Which orbitals give the best lower bound from a few operators: 4 electrons in 5 orbitals of the cation [CH+]=C=N with its C2–N bond stretched to 1.60 Å

The cation C₂H₂N⁺ (SMILES [CH+]=C=N, with its heavy atoms numbered from the left), with its C2–N bond stretched from 1.19 to 1.60 Å. Bond lengths in Å: C1–C2 1.28. We keep 4 electrons in 5 atom-centred combinations of RHF/6-31G orbitals, and freeze the other 16. They are 1 = sp(C2→N), 2 = sp(N→C2), 3 = p(C1), 4 = p(C2), 5 = p(N).

Let a_p and b_p remove an up and a down electron from orbital p, and E_pq = a_p†a_q + b_p†b_q. Then H = Σ h_pq E_pq + ½ Σ (pq|rs) (E_pq E_rs − δ_qr E_ps) is defined by these rounded integrals, with h_pq = h_qp and (pq|rs) = (qp|rs) = (rs|pq). Any others are set to zero. That can drop small repulsion integrals. With that and the rounding, this H is only a model of the active space. Energies are in millihartree.
h11 = −2167, h22 = −2260, h33 = −1292, h44 = −1883, h55 = −1930, h12 = −332, h34 = −135, h35 = 18, h45 = −69
(11|11) = 794, (11|22) = 481, (11|33) = 297, (11|44) = 616, (11|55) = 379, (22|22) = 892, (22|33) = 195, (22|44) = 357, (22|55) = 703, (33|33) = 637, (33|44) = 338, (33|55) = 176, (44|44) = 635, (44|55) = 303, (55|55) = 731
(12|12) = 11, (13|13) = 2, (14|14) = 78, (15|15) = 2, (25|25) = 70, (34|34) = 5, (45|45) = 3
(11|12) = −5, (11|34) = −19, (11|45) = −3, (22|12) = −25, (22|34) = −7, (22|45) = −9, (33|12) = −7, (33|34) = −7, (33|35) = 2, (33|45) = −5, (44|12) = −11, (44|34) = −9, (44|45) = −8, (55|12) = −23, (55|34) = −5, (55|45) = −14
(12|45) = 4, (13|14) = −9, (13|25) = −2, (14|15) = 4, (14|25) = 16, (15|25) = −2, (24|25) = 3

E₀ is the lowest energy of this finite-basis H for 4 electrons with total spin 0. ⟨H⟩ is linear in the moments γ_pq = ⟨E_pq⟩ and Γ(pq|rs) = ⟨E_pq E_rs⟩ − δ_qr γ_ps, the spin-free one- and two-electron reduced density matrices (RDMs). As H is real, we can take the state to be real, with γ_pq = γ_qp and Γ(pq|rs) = Γ(rs|pq) = Γ(qp|sr). Minimizing ⟨H⟩ over all values of the moments that meet a chosen set of necessary conditions is a semidefinite program, and gives a lower bound (the variational 2-RDM method, or bootstrap).

Our operators are the excitations E_pq, the triplet excitations M_pq = √6 b_p†a_q, the singlet pairs S_pq = b_q a_p + b_p a_q, the triplet pairs T_pq = √6 a_q a_p, the hole pairs S† and T†, and c_p = √2 a_p and c†. The square roots only clear fractions. Averaging a state over all directions of its spin leaves γ and Γ unchanged, so we always do so, for trial states too. Then γ and Γ determine the averages of our operators' products. Normal ordering gives
⟨E_pq†E_rs⟩ = δ_pr γ_qs + Γ(qp|rs)

The N-representability conditions that we impose are:
- Sum rules, two for the number of electrons and one for the total spin: Σ γ_pp = 4, Σ_r Γ(pq|rr) = 3γ_pq and Σ_r Γ(pr|rq) = 0.
- Box bounds: 0 ≤ γ_pp ≤ 2, 0 ≤ Γ(pp|qq) ≤ 4, and any other γ is within ±1 and Γ within ±2.
- ⟨A†A⟩ ≥ 0 for each single operator A above.
- The square O†O has ⟨O†O⟩ ≥ 0 for every real combination O of the operators in a chosen basis, so that their moment matrix ⟨A†B⟩ is positive semidefinite. It has a block for each type of operator, and the constant 1 counts as type E. Complete blocks give the P (S, T), Q (S†, T†) and G (E, M) conditions.

This H is small enough to diagonalize, so we do that first. To make a trial state, we take the main kets of the exact lowest state, and optimize and round their amplitudes. This trial state, which we don't normalize, gives an upper bound. In its kets, pq creates the singlet pair a_p†b_q† + a_q†b_p†, and pp creates a_p†b_p†.
ψ = 50|22 44⟩ + 45|12 45⟩ + 40|12 44⟩ + 37|22 34⟩ + 36|12 35⟩ + 34|22 45⟩ + 33|11 45⟩ + 33|12 34⟩ + 30|11 35⟩ + 25|22 35⟩ + 20|11 44⟩ + 17|11 34⟩ + 12|22 33⟩ + 11|11 55⟩ + 11|12 33⟩ + 10|12 55⟩ + 6|11 33⟩ + 6|14 25⟩ + 6|22 55⟩ − 3|11 22⟩ + 2|13 25⟩ + 2|14 23⟩
Its energy is U ≈ −6308.955. The orbitals hold 0.89, 1.11, 0.48, 0.92 and 0.60 electrons. By the gap we mean U minus the lower bound, and by a gain or loss a rise or fall of the lower bound. We also solve with complete blocks beforehand, and use that bound and E₀ to judge our progress and decide when to stop.

We start with these operators in the basis:
Complete blocks: M, S, S†, T
The bound is then −6496.8.

A complete block is the same condition in any orbitals, but a few operators are not, and nor are the box bounds. We add up to 13 operators in these orbitals, and then start again in localized orbitals that span the same space. To set that budget, we made a first run in each set of orbitals, not shown here. Each could go past 13 operators while its gap was still large, but had to stop once it had 25 or more. They added 22 and 13 respectively. We took the smallest number, but at least 13. At each step we look for single operators or small groups that would rule out the current minimizer, and shortlist them, mainly by cheap estimates that use ψ. We try each candidate by solving again, and keep the one that raises the bound most per operator. Those that we show or work through are picked afterwards: the winner, and a sample that favours large gains and violations. Choices are made before rounding, and ties or very near ties are broken arbitrarily. Gains, losses and computed bounds follow from the rounded gaps, so a very small gain or loss shows as zero. Moments, matrix entries, weights and other diagnostics are each rounded from unrounded values, so they can disagree in the last digits, or show as zero when small. Numbers are computed in floating point unless they are called proved. Proved bounds are rounded outwards, and the windows between them come from the printed numbers, as do percentages. By the minimizer we mean the optimal moments, taken near their analytic centre if they aren't unique.

The dual solution is a certificate: it writes ⟨H⟩ as the bound plus nonnegative terms, such as weighted squares. A term's slack is its value in ψ, so the slacks add up to the gap and show where the bound, or ψ, falls short. In a tight certificate, an operator's square can therefore have a large weight only if the operator nearly annihilates ψ. A certificate's split into squares isn't unique, so squares that we quote in different places can come from different splits. If a square averages to −v at the minimizer, forcing it up to zero should raise the bound by about kv²/2, where k is its stiffness. A new operator often gains more than that, since it allows other squares too. One extra solve gives the stiffness of every square: 1/k = gᵀ(∇²Φ)⁻¹g, where g is the gradient of that average with respect to the independent moments, and Φ = −μ Σ log det is the interior-point solver's barrier, summed over the blocks and scalar inequalities, at the central path's point with μ = gap/200.

Step 1. The gap is 187.8. We try 6 candidates, and show 5.
Slack in each block or other part of the certificate, leaving out any that rounds to zero: M 45, S 59, S† 3, T 81.
(a) The minimizer has Γ(11|55) = 1.43 (0.62 in ψ), γ11 = 0.95, γ22 = 1.05, γ55 = 0.85, Γ(11|11) = 0.13, Γ(11|22) = 0.82, Γ(22|22) = 0.24, Γ(22|55) = 0.26 and Γ(55|55) = 0.04. For O = E11 − E55 − 0.3 E22,
⟨O†O⟩ = [γ11 + Γ(11|11)] + [γ55 + Γ(55|55)] + 0.09[γ22 + Γ(22|22)] − 2Γ(11|55) − 0.6Γ(11|22) + 0.6Γ(22|55) = 1.08 + 0.89 + 0.12 − 2.86 − 0.49 + 0.16 = −1.10, against 0.72 in ψ.
Adding E11, E22 and E55 would give the enlarged matrix the lowest eigenvalue −0.53, whose eigenvector's square has stiffness 500, which suggests a gain of 70. They gain 68.1.
(b) The minimizer has Γ(11|45) = 0.63, Γ(45|54) = 0.60 and Γ(45|55) = 0.15. For O = E11 − E55 − 0.2 E45,
⟨O†O⟩ = [γ11 + Γ(11|11)] + [γ55 + Γ(55|55)] + 0.04[γ55 + Γ(45|54)] − 2Γ(11|55) − 0.4Γ(11|45) + 0.4Γ(45|55) = 1.08 + 0.89 + 0.06 − 2.86 − 0.25 + 0.06 = −1.02, against 0.42 in ψ.
Adding E11, E45 and E55 would give eigenvalue −0.51 and stiffness 720, so we expect 94. They gain 87.1.
(c) For O = E55 − 0.9 E11,
⟨O†O⟩ = [γ55 + Γ(55|55)] + 0.81[γ11 + Γ(11|11)] − 1.8Γ(11|55) = 0.89 + 0.87 − 2.57 = −0.81, against 0.47 in ψ.
Adding E11 and E55 would give eigenvalue −0.45 and stiffness 650, so we expect 66. They gain 65.4.
Gains from other candidates: E22 and E43 → 2.4; E22 and E44 → 14.6.
We keep E11 and E55. The new certificate has E11 in the square of E55 − 0.77 E11, with weight 169.

Step 2. The gap is 122.4. We try 18 candidates, and show 7.
Terms with most slack, taking at most one from each block: the square of E55 − 0.77 E11 with weight 169 has 64; the square of T25 + 0.8 T14 − 0.59 T15 − 0.55 T24 + … with weight 56 has 15.
The off-diagonal moments that lower the minimizer's energy most, relative to ψ, are Γ(14|52) = −0.53 (−0.34 in ψ; coefficient 32 in ⟨H⟩, counting every term with this moment) and γ45 = 0.67 (0.64 in ψ; coefficient −138 in ⟨H⟩).
add | lowest eigenvector of the enlarged matrix | eigenvalue −v | eigenvector's square in ψ | k | kv²/2 | gain
E12 | 0.7 E11 − 0.6 E55 − 0.3 E12 | −0.14 | 0.067 | 6200 | 61 | 37.3
E21 | 0.8 E55 − 0.6 E11 − 0.1 E21 | −0.030 | 0.18 | 16000 | 7.2 | 6.5
E21, E22 | 0.6 E55 − 0.5 E11 + 0.5 E22 − 0.4 E21 | −0.20 | 0.10 | 3000 | 60 | 64.2
E21, E22, E44 | 0.6 E22 + 0.5 E55 − 0.4 E21 − 0.4 E11 + … | −0.28 | 0.17 | 750 | 29 | 72.6
E22 | 0.8 E55 − 0.6 E11 + 0.1 E22 | −0.015 | 0.28 | 11000 | 1.2 | 2.7
E33 | 0.7 E55 − 0.6 E11 + 0.3 E33 | −0.027 | 0.22 | 3100 | 1.1 | 3.0
E45 | 0.7 E55 − 0.7 E11 + 0.3 E45 | −0.10 | 0.15 | 3100 | 16 | 21.7
We keep E12, which moves an electron from sp(N→C2) to sp(C2→N). The operator E12 − 1.1 E11 takes an electron from the antibonding combination of sp(N→C2) and sp(C2→N), φ2 − 1.1φ1 (where φ_p is orbital p), which holds only 0.04 electrons. So its square averages to only 0.14 in ψ, against 1.7 for E12 alone. The new certificate has E12 in the square of E11 − 0.8 E55 − 0.42 E12, with weight 177, and its cross terms with E12 supply −150 of the coefficient −664 of γ12 in ⟨H⟩.

Step 3. The gap is 85.1. We try 16 candidates, and show 7.
Slack by part: E 25, M 15, S 13, S† 8, T 24.
Terms with most slack: the square of E11 − 0.8 E55 − 0.42 E12 with weight 177 has 25; the square of T25 − 0.61 T15 + 0.27 T23 − 0.22 T24 + … with weight 80 has 14.
(a) The minimizer has Γ(22|44) = 1.35 (1.11 in ψ), γ22 = 1.14, γ44 = 0.89, Γ(22|22) = 0.42, Γ(22|34) = 0.74, Γ(34|43) = 0.16, Γ(34|44) = 0.20 and Γ(44|44) = 0.25. For O = E22 − E44 − 0.5 E34,
⟨O†O⟩ = [γ22 + Γ(22|22)] + [γ44 + Γ(44|44)] + 0.25[γ44 + Γ(34|43)] − 2Γ(22|44) − Γ(22|34) + Γ(34|44) = 1.56 + 1.14 + 0.26 − 2.70 − 0.74 + 0.20 = −0.28, against 0.53 in ψ.
Adding E22, E34 and E44 would give eigenvalue −0.38 and stiffness 360, so we expect 26. They gain 31.8, and separately they gain 5.6, 0.1 and 12.3.
(b) The minimizer has Γ(11|55) = 0.84 (0.62 in ψ) and Γ(11|22) = 0.80 (0.59 in ψ). For A = E55, B = E11, C = E21 and D = E22,
⟨A†A⟩ = γ55 + Γ(55|55) = 0.75
⟨A†B⟩ = Γ(11|55) = 0.84, ⟨B†B⟩ = γ11 + Γ(11|11) = 1.17
⟨A†C⟩ = Γ(12|55) = 0.57, ⟨B†C⟩ = Γ(11|12) = 0.33, ⟨C†C⟩ = γ11 + Γ(12|21) = 1.42
⟨A†D⟩ = Γ(22|55) = 0.39, ⟨B†D⟩ = Γ(11|22) = 0.80, ⟨C†D⟩ = γ12 + Γ(12|22) = 1.37, ⟨D†D⟩ = γ22 + Γ(22|22) = 1.56
So O = A − 0.9B − 0.9C + 0.9D has ⟨O†O⟩ = −0.71, against 0.30 in ψ.
Adding E21 and E22 would give eigenvalue −0.23 and stiffness 1900, so we expect 50. They gain 51.2, and separately they gain 7.0 and 5.6.
Gains from other candidates: E21, E22 and E44 → 70.7; E22 → 5.6; E22 and E44 → 27.2; E44 → 12.3; E54 → 6.4.
We keep E21 and E22. The operator E22 − 1.1 E21 takes an electron from the antibonding combination of sp(N→C2) and sp(C2→N), φ2 − 1.1φ1, which holds only 0.04 electrons. So its square averages to only 0.14 in ψ, against 1.6 for E22 alone. The new certificate has E22 in the square of E11 − 0.74 E55 + 0.71 E21 − 0.64 E22 + …, with weight 162, and its cross terms with E22 supply −147 of the coefficient −664 of γ12 in ⟨H⟩.

In tables, O combines the new operators, and perhaps some already in the basis, so that its square has a negative average at the minimizer.

Steps 4 to 8, showing only what we keep:
step | gap | add | O | ⟨O†O⟩ | in ψ | gain
4 | 33.9 | E44 | E22 − 0.7 E44 − 0.5 E21 | −0.20 | 0.20 | 19.5
5 | 14.36 | 1 | E22 − 0.44 E21 + 0.4 E55 + 0.3 E12 − 1.2 | −0.023 | 0.0067 | 2.70
6 | 11.66 | E45 | E45 + E55 − 0.7 E44 − 0.65 E21 − 0.6 E11 + 0.5 E22 | −0.046 | 0.075 | 0.70
7 | 10.96 | E34, E35, E54 | (no short one found with round coefficients and a sizeable violation) | – | – | 1.75
8 | 9.21 | E43 | E44 − 0.9 E22 − 0.9 E43 + 0.6 E21 + 0.5 E11 − 0.4 E12 | −0.024 | 0.018 | 0.37

With 12 operators added, the bound is −6317.80 and the gap is 8.84. We stop here, after trying one more step and undoing it, because its best candidate, E53, would gain only 0.02.

The sum-of-squares certificate for the conditions that we chose, rounded to rational numbers and verified in exact arithmetic, proves E₀ ≥ −6317.80. These are some of its main squares:
weight | operator | slack
361 | E22 + 0.45 E55 − 0.36 E21 − 1.31 + … | 1.2
223 | E11 + 0.42 E21 − 0.35 E12 − 0.98 + … | 0.6
72 | M22 + 0.71 M11 + 0.49 M44 + 0.26 M34 + … | 0.6
The operator E11 − 0.9 E12 takes an electron from the antibonding combination of sp(C2→N) and sp(N→C2), φ1 − 0.9φ2, which holds only 0.04 electrons. So its square averages to only 0.11 in ψ, against 1.2 for E11 alone.
The sum M11 + M22 is √6 times the spin-lowering operator of sp(C2→N) and sp(N→C2) together, whose spins largely cancel: its square averages to 0.031 in ψ, against 1.8 for M22 alone.

With the trial state, we have proved −6317.80 ≤ E₀ ≤ −6308.95, a window of 8.85. Our earlier diagonalization gave E₀ ≈ −6309.64, so the lower bound is off by 8.16 and the upper by 0.69.

Now take localized orbitals. In terms of the first set of orbitals χ, they are:
1 = σ(C2–N) ≈ 0.61χ1 + 0.79χ2
2 = π(C1–C2–N) ≈ 0.51χ3 + 0.77χ4 + 0.40χ5
3 = π*(C2–N) ≈ 0.14χ3 + 0.38χ4 − 0.91χ5
4 = π*(C1–C2) ≈ 0.85χ3 − 0.52χ4 − 0.08χ5
5 = σ*(C2–N) ≈ 0.79χ1 − 0.61χ2
The integrals are rounded afresh, so E₀ may change a little:
h11 = −2546, h22 = −1878, h33 = −1882, h44 = −1344, h55 = −1881, h15 = −38, h23 = 50, h24 = 227, h34 = −9
(11|11) = 663, (11|22) = 395, (11|33) = 537, (11|44) = 297, (11|55) = 645, (22|22) = 431, (22|33) = 355, (22|44) = 414, (22|55) = 444, (33|33) = 623, (33|44) = 256, (33|55) = 522, (44|44) = 531, (44|55) = 351, (55|55) = 695
(12|12) = 29, (13|13) = 32, (14|14) = 14, (15|15) = 175, (23|23) = 92, (24|24) = 107, (25|25) = 26, (34|34) = 17, (35|35) = 34, (45|45) = 19
(11|15) = −60, (11|23) = −59, (11|24) = −101, (11|34) = −21, (22|15) = 57, (22|23) = 55, (22|24) = −43, (22|34) = −30, (33|15) = −121, (33|23) = −117, (33|24) = −70, (33|34) = −3, (44|15) = 72, (44|23) = 85, (44|24) = 62, (44|34) = −6, (55|15) = 5, (55|23) = −16, (55|24) = −117, (55|34) = −40
(12|13) = −13, (12|14) = −18, (12|25) = 15, (12|35) = 26, (12|45) = −18, (13|14) = 3, (13|25) = 14, (13|35) = −25, (13|45) = −5, (14|25) = −14, (14|35) = −13, (14|45) = 15, (15|23) = 94, (15|24) = −26, (15|34) = −30, (23|34) = −21, (24|34) = 35, (25|35) = 4, (25|45) = −20, (35|45) = −11

As before, we first diagonalize H, solve with complete blocks, and make a trial state:
ψ = 200|11 22⟩ − 39|11 33⟩ − 33|11 23⟩ − 23|11 44⟩ − 19|22 55⟩ − 13|11 34⟩ − 13|15 23⟩ + 8|15 22⟩ + 7|12 35⟩ − 7|15 33⟩ + 5|33 55⟩ − 4|11 55⟩ − 4|15 34⟩ − 4|22 33⟩ + 3|23 55⟩ − 2|12 45⟩
Its energy is U ≈ −6310.719, and its correlation energy, counted from its first ket, is 79. The orbitals hold 1.95, 1.81, 0.15, 0.03 and 0.05 electrons, each rounded separately.

With the same starting basis, the bound is −6499.4.

Step 1. The gap is 188.7. We try 6 candidates, and show 5.
Off the diagonal, the energy is lowered most by Γ(15|23) = −1.22 (−0.27 in ψ; coefficient 188 in ⟨H⟩), Γ(15|15) = −0.61 (−0.18 in ψ; coefficient 175 in ⟨H⟩) and Γ(15|33) = 0.33 (0.07 in ψ; coefficient −242 in ⟨H⟩).
add | eigenvector | −v | in ψ | k | kv²/2 | gain
E15, E23, E32 | 0.8 E15 + 0.5 E32 + 0.2 E23 | −0.45 | 0.25 | 390 | 39 | 42.7
E15, E23, E32, E51 | 0.7 E15 + 0.5 E23 + 0.4 E32 + 0.4 E51 | −0.80 | 0.27 | 240 | 77 | 78.1
E15, E32 | 0.9 E15 + 0.5 E32 | −0.39 | 0.27 | 280 | 21 | 23.4
E15, E32, E51 | 0.9 E15 + 0.4 E32 + 0.2 E51 | −0.52 | 0.27 | 350 | 47 | 48.6
E23, E51 | 0.8 E23 + 0.5 E51 | −0.17 | 0.47 | 100 | 1.4 | 1.6
We keep E15, E23, E32 and E51.

Step 2. The gap is 110.6. We try 12 candidates, and show 6.
Slack by part: E 20, M 26, S 33, S† 5, T 27.
Terms with most slack: the square of E15 + 0.34 E32 + 0.32 E23 + 0.32 E51 with weight 140 has 20; the square of S44 + 0.8 S15 + 0.63 S22 + 0.57 S23 + … with weight 31 has 19.
(a) The minimizer has Γ(15|43) = 0.17 (0.01 in ψ; coefficient −60 in ⟨H⟩) and Γ(15|15) = −0.45 (−0.18 in ψ; coefficient 175 in ⟨H⟩). For A = E34, B = E15, C = E32 and D = E51,
⟨A†A⟩ = γ44 + Γ(34|43) = 0.06
⟨A†B⟩ = Γ(15|43) = 0.171, ⟨B†B⟩ = γ55 + Γ(15|51) = 0.30
⟨A†C⟩ = γ24 + Γ(23|34) = 0.07, ⟨B†C⟩ = Γ(15|23) = −0.37, ⟨C†C⟩ = γ22 + Γ(23|32) = 1.63
⟨A†D⟩ = Γ(15|34) = 0.07, ⟨B†D⟩ = Γ(15|15) = −0.45, ⟨C†D⟩ = Γ(15|32) = −0.11, ⟨D†D⟩ = γ11 + Γ(15|51) = 1.87
So O = A − 0.9B − 0.2C − 0.2D has ⟨O†O⟩ = −0.22, against 0.050 in ψ.
Adding E34 would give eigenvalue −0.18 and stiffness 1200, so we expect 19. It gains 19.4.
(b) The minimizer has Γ(15|33) = 0.66 (0.07 in ψ; coefficient −242 in ⟨H⟩), γ11 = 1.78, γ33 = 0.76, γ55 = 0.21, Γ(15|15) = −0.45, Γ(15|51) = 0.09 and Γ(33|33) = 0.30. For O = E15 − 0.7 E33 + 0.4 E51,
⟨O†O⟩ = [γ55 + Γ(15|51)] + 0.49[γ33 + Γ(33|33)] + 0.16[γ11 + Γ(15|51)] − 1.96Γ(15|33) + 0.8Γ(15|15) = 0.30 + 0.52 + 0.30 − 1.29 − 0.36 = −0.53, against 0.23 in ψ.
Adding E33 would give eigenvalue −0.55 and stiffness 770, so we expect 116, except that a gain can't exceed the gap. It gains 90.8.
Gains from other candidates: E11 → 13.7; E11 and E22 → 87.0; E11, E22 and E33 → 95.6; E43 → 3.8.
We keep E33, which counts the electrons in π*(C2–N). The new certificate has E33 in the square of E15 − 0.36 E33 + 0.32 E23 + 0.19 E32 + …, with weight 318, and its cross terms with E33 supply −116 of the coefficient −234 of Γ(23|33) in ⟨H⟩.

Step 3. The gap is 19.80. We try 11 candidates, and show 6.
Terms with most slack: the square of E15 − 0.36 E33 + 0.32 E23 + 0.19 E32 + … with weight 318 has 3.6; the square of T45 − 0.48 T25 − 0.18 T35 − 0.14 T14 + … with weight 44 has 2.4.
(a) The minimizer has Γ(15|24) = 0.275 (0.03 in ψ; coefficient −52 in ⟨H⟩), γ11 = 1.92, γ22 = 1.76, γ44 = 0.045, Γ(15|42) = 0.02, Γ(15|51) = 0.03, Γ(24|24) = −0.217 and Γ(24|42) = 0.003. For O = E24 + 0.12 E42 − 0.1 E51,
⟨O†O⟩ = [γ44 + Γ(24|42)] + 0.0144[γ22 + Γ(24|42)] + 0.01[γ11 + Γ(15|51)] + 0.24Γ(24|24) − 0.2Γ(15|24) − 0.024Γ(15|42) = 0.0480 + 0.0254 + 0.0195 − 0.0521 − 0.0550 − 0.0005 = −0.0147, against 0.024 in ψ.
Adding E24 and E42 would give eigenvalue −0.11 and stiffness 350, so we expect 2.1. They gain 3.07, and separately they gain 2.62 and 2.46.
(b) The minimizer has Γ(15|24) = 0.27 (0.03 in ψ; coefficient −52 in ⟨H⟩). For A = E24, B = E15, C = E23 and D = E51,
⟨A†A⟩ = γ44 + Γ(24|42) = 0.048
⟨A†B⟩ = Γ(15|42) = 0.023, ⟨B†B⟩ = γ55 + Γ(15|51) = 0.11
⟨A†C⟩ = γ34 + Γ(23|42) = 0.051, ⟨B†C⟩ = Γ(15|32) = 0.07, ⟨C†C⟩ = γ33 + Γ(23|32) = 0.29
⟨A†D⟩ = Γ(15|24) = 0.275, ⟨B†D⟩ = Γ(15|15) = −0.25, ⟨C†D⟩ = Γ(15|23) = −0.29, ⟨D†D⟩ = γ11 + Γ(15|51) = 1.95
So O = A − 0.4B − 0.3C − 0.2D has ⟨O†O⟩ = −0.047, against 0.052 in ψ.
Adding E24 would give eigenvalue −0.061 and stiffness 750, so we expect 1.4. It gains 2.62.
Gains from other candidates: E22 → 2.05; E34 → 0.86; E42 → 2.46; E55 → 0.76.
We keep E24, which moves an electron from π*(C1–C2) to π(C1–C2–N). Since E24 takes an electron from the nearly empty π*(C1–C2), it nearly annihilates ψ, and its square averages to only 0.032 there. The new certificate has E24 in the square of E15 − 0.37 E33 + 0.35 E23 + 0.19 E51 − 0.11 E24 + …, with weight 311, and its cross terms with E24 supply −13 of the coefficient −52 of Γ(15|24) in ⟨H⟩.

Step 4. The gap is 17.18. We try 8 candidates, and show 6.
Slack by part: single operators 0.6, E 3.9, M 3.9, S 4.6, S† 2.3, T 1.9.
Off the diagonal, the energy is lowered most by Γ(15|22) = 0.03 (0.17 in ψ; coefficient 114 in ⟨H⟩), Γ(22|23) = −0.39 (−0.30 in ψ; coefficient 110 in ⟨H⟩) and Γ(15|15) = −0.23 (−0.18 in ψ; coefficient 175 in ⟨H⟩).
add | eigenvector | −v | in ψ | k | kv²/2 | gain
1 | 0.6 E23 + 0.5 E15 − 0.4 E33 + 0.3 + … | −0.039 | 0.018 | 2900 | 2.2 | 3.20
E11 | 0.7 E23 + 0.5 E15 − 0.4 E33 + 0.1 E11 + … | −0.029 | 0.018 | 2700 | 1.1 | 2.16
E22 | 0.7 E23 + 0.5 E15 − 0.3 E33 + 0.2 E22 + … | −0.057 | 0.030 | 1500 | 2.4 | 3.76
E42 | 0.8 E15 − 0.5 E24 + 0.3 E23 − 0.08 E42 + … | −0.0069 | 0.013 | 5300 | 0.13 | 0.45
E43 | 0.9 E15 − 0.3 E33 + 0.3 E23 − 0.2 E43 + … | −0.0070 | 0.0084 | 6200 | 0.15 | 0.48
E55 | 0.7 E15 − 0.4 E33 + 0.4 E55 + 0.3 E23 + … | −0.015 | 0.013 | 7400 | 0.83 | 1.89
We keep E22, which counts the electrons in π(C1–C2–N).

Steps 5 to 8, showing only what we keep:
step | gap | add | O | ⟨O†O⟩ | in ψ | gain
5 | 13.42 | E11 | E15 − 0.4 E11 + 0.32 E22 + 0.13 E51 + 0.1 E32 | −0.015 | 0.024 | 2.31
6 | 11.11 | E44 | E15 + 0.4 E44 − 0.33 E11 + 0.3 E22 + 0.1 E32 + 0.1 E51 | −0.0077 | 0.0064 | 1.10
7 | 10.01 | E34 | E15 − 0.5 E34 + 0.2 E23 − 0.2 E33 + 0.17 E32 + 0.15 E51 | −0.0081 | 0.0068 | 0.56
8 | 9.45 | E13, E14, E25 | E13 + 0.9 E25 − 0.7 E14 | −0.043 | 0.0072 | 1.62

With 13 operators added, the bound is −6318.55 and the gap is 7.83.

The sum-of-squares certificate for the conditions that we chose, rounded to rational numbers and verified in exact arithmetic, proves E₀ ≥ −6318.55. These are some of its main squares:
weight | operator | slack
334 | E15 + 0.39 E23 + 0.21 E22 − 0.21 E24 + … | 1.9
58 | T25 + 0.56 T13 − 0.54 T14 + 0.14 T12 + … | 0.9
36 | M11 + 0.76 M22 + 0.52 M55 + 0.45 M24 + … | 0.7
Since E15 puts an electron into the nearly full σ(C2–N), it nearly annihilates ψ, and its square averages to only 0.077 there.

With the trial state, we have proved −6318.55 ≤ E₀ ≤ −6310.71, a window of 7.84, or 10% of ψ's correlation energy. Our earlier diagonalization gave E₀ ≈ −6311.30, so the lower bound is off by 7.25 and the upper by 0.59.

Each set of orbitals has its own trial state, and complete blocks would leave them gaps of 4.44 and 4.32. So to compare them, we give how far each gap is above that:
operators added, at most | atom-centred orbitals | localized orbitals
0 | 183.4 | 184.4
3 | 80.7 | 184.4
5 | 29.5 | 15.48
8 | 6.52 | 6.79
10 | 6.52 | 5.13
13 | 4.40 | 3.51
The search in atom-centred orbitals stopped at 12 operators, so its column can't improve beyond that.